Do 6fδ and 6hγ cross in NaF¹⁹⁺?

An electron in ℝ³ has H = −½Δ − 11/r_A − 9/r_B in atomic units, with A and B fixed R apart. In ξ = (r_A+r_B)/R and η = (r_B−r_A)/R, the level 6fδ has axial angular momentum m = 2, 2 nodes in ξ and one node in η, and 6hγ has m = 4, no node in ξ and one node in η (the names are those of the united atom). Are their energies E(R) ever equal?

Bounds are rounded outwards (lower ones down, upper ones up). The column "apart by at least" and the percentage come from the printed bounds.

6fδ starts from charge 20's 6f as −50/9. 5dδ and 6fδ never cross, so at large R they end at −121/50 (n = 5 on A) and −121/72 (n = 6 on A), 6fδ with parabolic numbers n₁ = 2, n₂ = 1. There it is about −121/72 − 9/R + 81/(11R²).
6hγ starts from charge 20's 6h as −50/9 + (20/117)R². 5gγ and 6hγ never cross, so at large R they end at −121/50 (n = 5 on A) and −121/72 (n = 6 on A), 6hγ with parabolic numbers n₁ = 0, n₂ = 1. There it is about −121/72 − 9/R − 81/(11R²).
These series put 6fδ lower at small R and 6hγ lower at large R.

With E = −2p²/R², 2r_Ar_B(H−E) is the sum of X = −∂(ξ²−1)∂ + m²/(ξ²−1) + p²(ξ²−1) − 20Rξ on ξ > 1 and Y = −∂(1−η²)∂ + m²/(1−η²) + p²(1−η²) − 2Rη on |η| < 1. 6fδ pairs X's third eigenvalue α with Y's second β, and 6hγ the lowest with the second. As α + β grows with p and vanishes at the level, a level is above a trial energy exactly when its α + β > 0 there. On Laguerre and Legendre series, X and Y are diagonal plus a sum of squares. Dropping the squares beyond a cut gives exact floors under α and β, and zeroing the coefficients beyond it gives ceilings.
At R = 0.4 and p = 0.6652, 6fδ has α ≤ −12.306 and β ≤ 12.295, so α + β ≤ −0.011; 6hγ has α ≥ −30.322 and β ≥ 30.338, so α + β ≥ 0.016. So 6fδ < −2(0.6652/0.4)² < 6hγ.
At R = 0.6 and p = 0.994, 6fδ has α ≥ −12.61 and β ≥ 12.65, so α + β ≥ 0.04; 6hγ has α ≤ −30.79 and β ≤ 30.76, so α + β ≤ −0.03. So 6hγ < −2(0.994/0.6)² < 6fδ.
Hence they cross between 0.4 and 0.6. At 0.6, cuts at N Laguerre and L Legendre terms give:
N | L | 6hγ | 6fδ | apart by at least | time
4 | 3 | [−5.63, −5.49] | [−6.92, −5.34] | overlap | 6 ms
5 | 3 | [−5.63, −5.49] | [−6.22, −5.47] | overlap | 7 ms
6 | 3 | [−5.63, −5.49] | [−5.68, −5.47] | overlap | 7 ms
7 | 5 | [−5.4946, −5.4945] | [−5.4775, −5.4774] | 0.017 | 7 ms

Bisecting [0.4, 0.6], with cuts that enclose each level to 1/30 of their difference before rounding:
R | 6fδ | 6hγ | lower | N, L (each the larger of the two levels')
0.5 | [−5.5107, −5.5106] | [−5.5131, −5.5130] | 6hγ | 8, 5
0.45 | [−5.5236, −5.5235] | [−5.5212, −5.5210] | 6fδ | 8, 5
0.48 | [−5.51614, −5.51613] | [−5.51638, −5.51637] | 6hγ | 8, 5
0.46 | [−5.5213, −5.5211] | [−5.5196, −5.5195] | 6fδ | 8, 5
0.47 | [−5.51872, −5.51871] | [−5.51799, −5.51798] | 6fδ | 8, 5
0.475 | [−5.51744, −5.51743] | [−5.51719, −5.51718] | 6fδ | 8, 5
0.478 | [−5.516655, −5.516654] | [−5.516703, −5.516701] | 6hγ | 8, 6
0.476 | [−5.51718, −5.51717] | [−5.51703, −5.51702] | 6fδ | 8, 6
0.477 | [−5.516916, −5.516915] | [−5.516865, −5.516862] | 6fδ | 8, 6
A crossing lies in [0.477, 0.478], a range of 0.21%. The product RE falls as R grows, by the virial theorem, so the energy there is between 0.478×(−5.5167)/0.477 ≥ −5.529 and 0.477×(−5.5169)/0.478 ≤ −5.505, using long cuts for 6fδ's floor at 0.478 and its ceiling at 0.477.

There, uncertified, 6fδ has kinetic energy 5.392, ⟨ξ⟩ = 4.84 and ⟨η⟩ = −0.001 in its eigenfunctions of X and Y, and 6hγ has 5.440, 7.07 and 0.005, so the slopes differ by 0.048/0.477 ≈ 0.10.

Since RE falls, on a stretch [x, y] the difference 6fδ − 6hγ is at least (y × 6fδ's floor at y − x × 6hγ's ceiling at x)/y:
on [1.166, 1.2], (1.166×5.33 − 1.2×5.15)/1.2 ≥ 0.0289;
on [1.135, 1.166], (1.135×5.34 − 1.166×5.17)/1.166 ≥ 0.0280;
on [1.106, 1.135], (1.106×5.35 − 1.135×5.19)/1.135 ≥ 0.0233;
on [1.08, 1.106], (1.08×5.36 − 1.106×5.21)/1.106 ≥ 0.0239;
on [1.056, 1.08], (1.056×5.37 − 1.08×5.23)/1.08 ≥ 0.0206;
on [1.034, 1.056], (1.034×5.37 − 1.056×5.24)/1.056 ≥ 0.0181;
on [1.013, 1.034], (1.013×5.38 − 1.034×5.26)/1.034 ≥ 0.0107;
on [0.6, 0.6007], (0.6×5.494 − 0.6007×5.478)/0.6007 ≥ 0.00959.
With 76 more such stretches, not shown, that excludes a crossing from 0.6 to 1.2.